First stop band for sound in a laminate of four layers

Longitudinal waves cross an infinite laminate of period 1, obeying −(p u′)′ = λ w u with λ = (2πν)². Its layers have thicknesses d = 0.5, 0.2, 0.1 and 0.2, moduli p = 4, 20, 20 and 50, and densities w = 3, 8, 2 and 8. Bound the frequencies ν₁ and ν₂ at the edges of the first gap.

Bounds are rounded outwards (lower ones down, upper ones up). Percentages come from the printed numbers, and those after “at least” are rounded down.

The edges are the two lowest antiperiodic eigenvalues λⱼ = 1/xⱼ, and by Hadamard's theorem the period's transfer matrix has (2 + tr T)/4 = Π(1 − λxⱼ). A layer with r = d/p, m = wd and φ² = λrm multiplies (u, pu′) by [[cos φ, r sin φ/φ], [−λm sin φ/φ, cos φ]]. The running product T is a power series with exact rational coefficients, shown here cut short and rounded:

through layer | r | m | T₁₁ | T₁₂ | T₂₁ | T₂₂
1 | 0.125 | 1.5 | 1 − 0.09375λ + 0.0014648λ² | 0.125 − 0.0039063λ | −1.5λ + 0.046875λ² | 1 − 0.09375λ + 0.0014648λ²
2 | 0.01 | 1.6 | 1 − 0.11675λ + 0.0027343λ² | 0.135 − 0.0058704λ | −3.1λ + 0.21314λ² | 1 − 0.30175λ + 0.0090088λ²
3 | 0.005 | 0.2 | 1 − 0.13275λ + 0.0038610λ² | 0.14 − 0.0074475λ | −3.3λ + 0.238075λ² | 1 − 0.32925λ + 0.010338λ²
4 | 0.004 | 1.6 | 1 − 0.14915λ + 0.0052539λ² | 0.144 − 0.0092168λ | −4.9λ + 0.46274λ² | 1 − 0.55645λ + 0.023549λ²

The full, unrounded product has
(2 + tr T)/4 ≈ 1 − 0.1764 λ + 0.007200610 λ² − 0.0001147251 λ³ + 9.638542×10⁻⁷ λ⁴ − 4.974282×10⁻⁹ λ⁵ + …

The xⱼ are the Green's operator's eigenvalues, all positive, and Newton's identities give its traces sₙ = Σ xⱼⁿ:
s₁ = Σr Σm/4 = 0.144×4.9/4 = 0.1764
s₂ ≈ 0.1764 s₁ − 0.007200610 × 2 ≈ 0.01671574
s₃ ≈ 0.1764 s₂ − 0.007200610 s₁ + 0.0001147251 × 3 ≈ 0.002022644
s₄ ≈ 0.1764 s₃ − 0.007200610 s₂ + 0.0001147251 s₁ − 9.638542×10⁻⁷ × 4 ≈ 0.0002528130
s₅ ≈ 0.1764 s₄ − 0.007200610 s₃ + 0.0001147251 s₂ − 9.638542×10⁻⁷ s₁ + 4.974282×10⁻⁹ × 5 ≈ 3.180451×10⁻⁵

Since x₁ ≤ s₁, ν₁ ≥ 0.378 (Lyapunov, Krein). The ratio sₙ/sₙ₋₁ bounds x₁ from below, being a weighted mean of the xⱼ. Likewise the roots of (s₃ − xs₂)(s₅ − xs₄) = (s₄ − xs₃)² are Ritz values, and bound x₁ and x₂ from below. From these s₂ to s₅, x² − 0.150408x + 0.00307552 ≈ 0, so x₁ ≥ 0.12599 and x₂ ≥ 0.0244. Each leaves less of s₅ for the other: x₁⁵ + x₂⁵ ≤ s₅, with x₂ ≤ x₁, gives x₁ ≤ 0.12604 and x₂ ≤ 0.0359. The exact traces confirm all four. Without rounding, in terms of ν = 1/(2π√x), and ending at other traces, against a true gap of about 0.5127 (uncertified, from the roots of 2 + tr T):

last trace | ν₁ | ν₂ | share of the gap proved
1 | ≥ 0.378 | ≥ 0.535 | none
2 | [0.442, 0.518] | ≥ 0.536 | 3.51%
3 | [0.4475, 0.4576] | ≥ 0.633 | 34.2%
4 | [0.4482, 0.4493] | [0.738, 1.351] | 56.3%
5 | [0.448314, 0.448370] | [0.859, 1.019] | 80.1%
6 | [0.4483239, 0.4483268] | [0.926, 0.974] | 93.2%
7 | [0.4483244, 0.4483247] | [0.951, 0.964] | 98.0%
8 | [0.4483245, 0.4483246] | [0.9586, 0.9617] | 99.5%
9 | [0.4483245, 0.4483246] | [0.96042, 0.96116] | 99.9%

Nine traces take 21 ms and forbid 0.4483246 < ν < 0.96042, a band 73% as wide as its central frequency. By their upper bounds, the two edges supply at least 71% and 15% of s₁, and 98% and 1.0% of s₃. The travel time is Σ√(rm) ≈ 0.4330 + 0.1265 + 0.03162 + 0.08000, so Bragg's condition gives ν ≈ 0.745, inside the gap.